Two unequal rooms joined by three doors

The hard box 0 < x < 22, 0 < y < 11 has a thin hard wall at x = 13, open for 0 < y < 3, 5 < y < 6 and 7 < y < 8. Bound the lowest levels of the continuum −∇².

Bounds, including those on the lowest level's shift, are rounded outwards (lower ones down, upper ones up). Gaps, percentages and the shift come from the printed numbers.

Without the wall, the first levels are 5π²/484 = 0.1020 and 2π²/121 = 0.1631. With the doors shut, the first is 290π²/20449 = 0.139967. At energy E, the mode sin qy with q = mπ/11 has κ = √(q² − E), and with unit value at the wall and zero at both ends, its slope drops there by D = κ(coth 13κ + coth 9κ).

Weinstein's method lowers the levels by relaxing ψ = 0 on the wall to the single condition ∫gψ dy = 0. Take g = 11 on (3, 3.25), 5 on (3.25, 4.75), 12 on (4.75, 5), 12 on (6, 6.25), 6 on (6.25, 6.75), 11 on (6.75, 7), 11 on (8, 8.25) and 2 on (8.25, 11), so that G = ∫g sin qy dy = [11 cos(3q) − 6 cos(13q/4) + 7 cos(19q/4) − 12 cos(5q) + 12 cos(6q) − 6 cos(25q/4) + 5 cos(27q/4) − 11 cos(7q) + 11 cos(8q) − 9 cos(33q/4) − 2 cos(11q)]/q. At E = 0.138:

m | κ | D | G | G²/D ≤
1 | 0.237556i | −4.599 | 24.294 | −128.3
2 | 0.4339 | 0.8682 | −1.620 | 3.1
3 | 0.7721 | 1.544 | −3.185 | 6.6
4 | 1.0803 | 2.161 | −5.365 | 13.4
5 | 1.379 | 2.758 | −2.713 | 2.7
6 | 1.673 | 3.346 | −2.467 | 1.9
7 | 1.9644 | 3.929 | 5.580 | 8.0
8 | 2.2544 | 4.509 | 4.6524 | 4.9
9 | 2.5434 | 5.087 | −2.511 | 1.3
10 | 2.8317 | 5.663 | −3.483 | 2.2

The later terms add at most 43.5, for a total of at most −40.7. A negative total means that the constraint removes the one level below E, so λ₁ ≥ 0.138. From above, let ψ solve −∇²ψ = Eψ in each room. Across the doors it is piecewise linear, with 0 at the ends and 6 at 1.5, 6 at 2.5, 6 at 5.5 and 5 at 7.5. Its transform is F = [4 sin(3q/2) + 12 sin(5q/2) − 12 sin(3q) − 12 sin(5q) + 24 sin(11q/2) − 12 sin(6q) − 10 sin(7q) + 20 sin(15q/2) − 10 sin(8q)]/q². At E = 0.1391:

m | κ | D | F | F²D ≤
1 | 0.2398604i | −10.41 | 10.624 | −1174
2 | 0.4326 | 0.8656 | 7.007 | 43
3 | 0.7714 | 1.543 | 7.538 | 88
4 | 1.080 | 2.160 | 10.053 | 219
5 | 1.3784 | 2.757 | 5.135 | 73
6 | 1.6725 | 3.345 | 1.399 | 7
7 | 1.964 | 3.928 | −3.146 | 39
8 | 2.254 | 4.508 | −4.918 | 110
9 | 2.543 | 5.086 | 1.577 | 13
10 | 2.8315 | 5.663 | 0.691 | 3

The later terms add at most 509, for a total of at most −70. This has the sign of ∫|∇ψ|² − Eψ², so λ₁ ≤ 0.1391. With several functions of each kind the sums become matrices, whose negative eigenvalues count the levels. The first row below starts afresh, with a constant g on each piece of wall and a single hat function in each door, and later rows subdivide these, most finely near the wall's tips.

functions g, ψ | λ₁ | λ₂ | λ₃ | λ₄ | λ₁'s gap/shift | time
3, 3 | 0.13830 to 0.13919 | 0.1986 to 0.2011 | 0.3086 to 0.3120 | 0.3808 to 0.3832 | 76% | 0.1 s
14, 9 | 0.13869 to 0.13892 | 0.1996 to 0.2003 | 0.3100 to 0.3109 | 0.3822 to 0.3826 | 20% | 0.2 s
26, 21 | 0.138771 to 0.138826 | 0.1998 to 0.2001 | 0.3103 to 0.3106 | 0.3823 to 0.3825 | 4.7% | 0.2 s
54, 49 | 0.1387952 to 0.1388000 | 0.1999 to 0.2000 | 0.3104 to 0.3105 | 0.3823 to 0.3824 | 0.41% | 0.5 s

The shift of λ₁ from the shut room is 0.001167 to 0.001172, and the table divides by the first. That is 3.1% of what removing the wall would give, with 45% of it open.